Barta's bound for the Heisenberg model on a 14-site fragment of the square lattice

For 14 spins 1/2, H = Σ Sᵢ·Sⱼ over 18 bonds: the path 8–9–…–12, 1–3, 2–3, 2–5, 3–6, 4–5, 4–9, 5–6, 5–10, 6–7, 6–11, 7–12, 10–13, 11–14, 13–14. Bound the lowest energy E with total Sᶻ = 1, and the step from E to the lowest energy with Sᶻ = 2.

Bounds are rounded outwards (lower ones down, upper ones up) unless marked “about”. Errors and the step's range come from the printed bounds.

Rotating the sublattice {3,5,7,9,11,13} by π about z (Marshall) makes every exchange element −1/2, so E ≥ min Hψ/ψ for any ψ > 0 on the 3003 configurations with 6 spins down. By Lieb–Mattis the ground state has spin (8 − 6)/2 = 1, so E is its energy. If a counts antiparallel bonds, ψ = 1 has Hψ/ψ = 4.5 − a. As a is at most 18 and averages 18×2×6×8/(14×13) = 864/91, −13.5 ≤ E ≤ −4.994.

Take ψ = tᵃ with t = 1.29. Exchanging an antiparallel bond's spins adds −½t^(the change in a) to the diagonal energy. The worst configuration at each a:
a | configurations | down spins of the worst | Hψ/ψ
18 | 1 | {3,5,7,9,11,13} | −4.5 − ½(4t⁻² + 2t⁻³ + 6t⁻⁴ + 2t⁻⁵ + 4t⁻⁶) ≥ −7.965
16 | 5 | {3,5,9,11,12,13} | −3.5 − ½(t² + 5t⁻² + 3t⁻³ + 5t⁻⁴ + t⁻⁵ + t⁻⁶) ≥ −7.685
15 | 16 | {3,4,6,10,12,14} | −3 − ½(t + 1 + t⁻¹ + 5t⁻² + t⁻³ + 5t⁻⁴ + t⁻⁶) ≥ −7.280
14 | 59 | {3,5,6,9,12,13} | −2.5 − ½(t² + 4 + t⁻¹ + 6t⁻² + 2t⁻³) ≥ −7.989
13 | 100 | {2,6,7,9,11,13} | −2 − ½(t² + t + 2 + 2t⁻¹ + 6t⁻² + t⁻³) ≥ −7.288
12 | 277 | {3,5,6,7,9,13} | −1.5 − ½(t⁶ + t² + 2 + t⁻¹ + 5t⁻² + 2t⁻³) ≥ −7.992
11 | 404 | {3,4,5,6,12,13} | −1 − ½(t³ + 2t² + 6 + t⁻¹ + t⁻²) ≥ −7.426
10 | 569 | {1,5,6,8,10,11} | −0.5 − ½(6t² + 2t + 2) ≥ −7.783
9 | 680 | {3…7,13} | −½(t⁶ + t³ + 2t² + 4 + t⁻¹) ≥ −7.430
8 | 454 | {1,9…13} | 0.5 − ½(t⁶ + t⁴ + 2t² + t + 3) ≥ −6.998
7 | 260 | {2,3,5,6,10,11} | 1 − ½(2t⁴ + t³ + 4t²) ≥ −6.171
6 | 139 | {2,3,5,6,7,8} | 1.5 − ½(t⁶ + t⁴ + 4t²) ≥ −5.517
5 | 28 | {2…7} | 2 − ½(2t⁶ + t³ + 2t²) ≥ −5.346
4 | 11 | {1…6} | 2.5 − ½(t⁶ + t⁴ + t³ + t²) ≥ −3.095
So E ≥ −7.992. Raising t worsens the row a = 12, and lowering it a = 14. Numerically, those values of a hold 16% and 21% of the true state's weight.

For comparison, H is the sum of the stars of 2, 3 and 4 bonds around {3,5,7,9,11,13}, with the minima −(2 + 2)/4, −(3 + 2)/4 and −(4 + 2)/4, so E ≥ −2×1 − 2×1.25 − 2×1.5 = −7.5.

The eigenvector certifies −6.95608 ≤ E ≤ −6.95607. Barta's and Rayleigh's bounds, each optimized, with parameters counted after symmetry and errors relative to that upper end:
  tᵃ (1 parameter): −7.990 (15%) and −6.441 (7.4%)
  a factor per bond and site (16 parameters, 0.1 s): −7.454 (7.2%) and −6.764 (2.8%)
  + pairs at distance 2 (31 parameters, 0.5 s): −7.286 (4.7%) and −6.896 (0.86%)
  + all pairs (48 parameters, 0.8 s): −7.212 (3.7%) and −6.921 (0.50%)
Rayleigh's best t is about 1.429, and at its unrounded value Barta's bound is about −10.1.

With 5 spins down, such functions give [−6.427, −6.126]. So by them alone the step lies between −6.427 + 6.921 = 0.494 and −6.126 + 7.212 = 1.086. That sector's eigenvector certifies [−6.14884, −6.14883], and the two eigenvectors narrow the difference to [0.80723, 0.80725].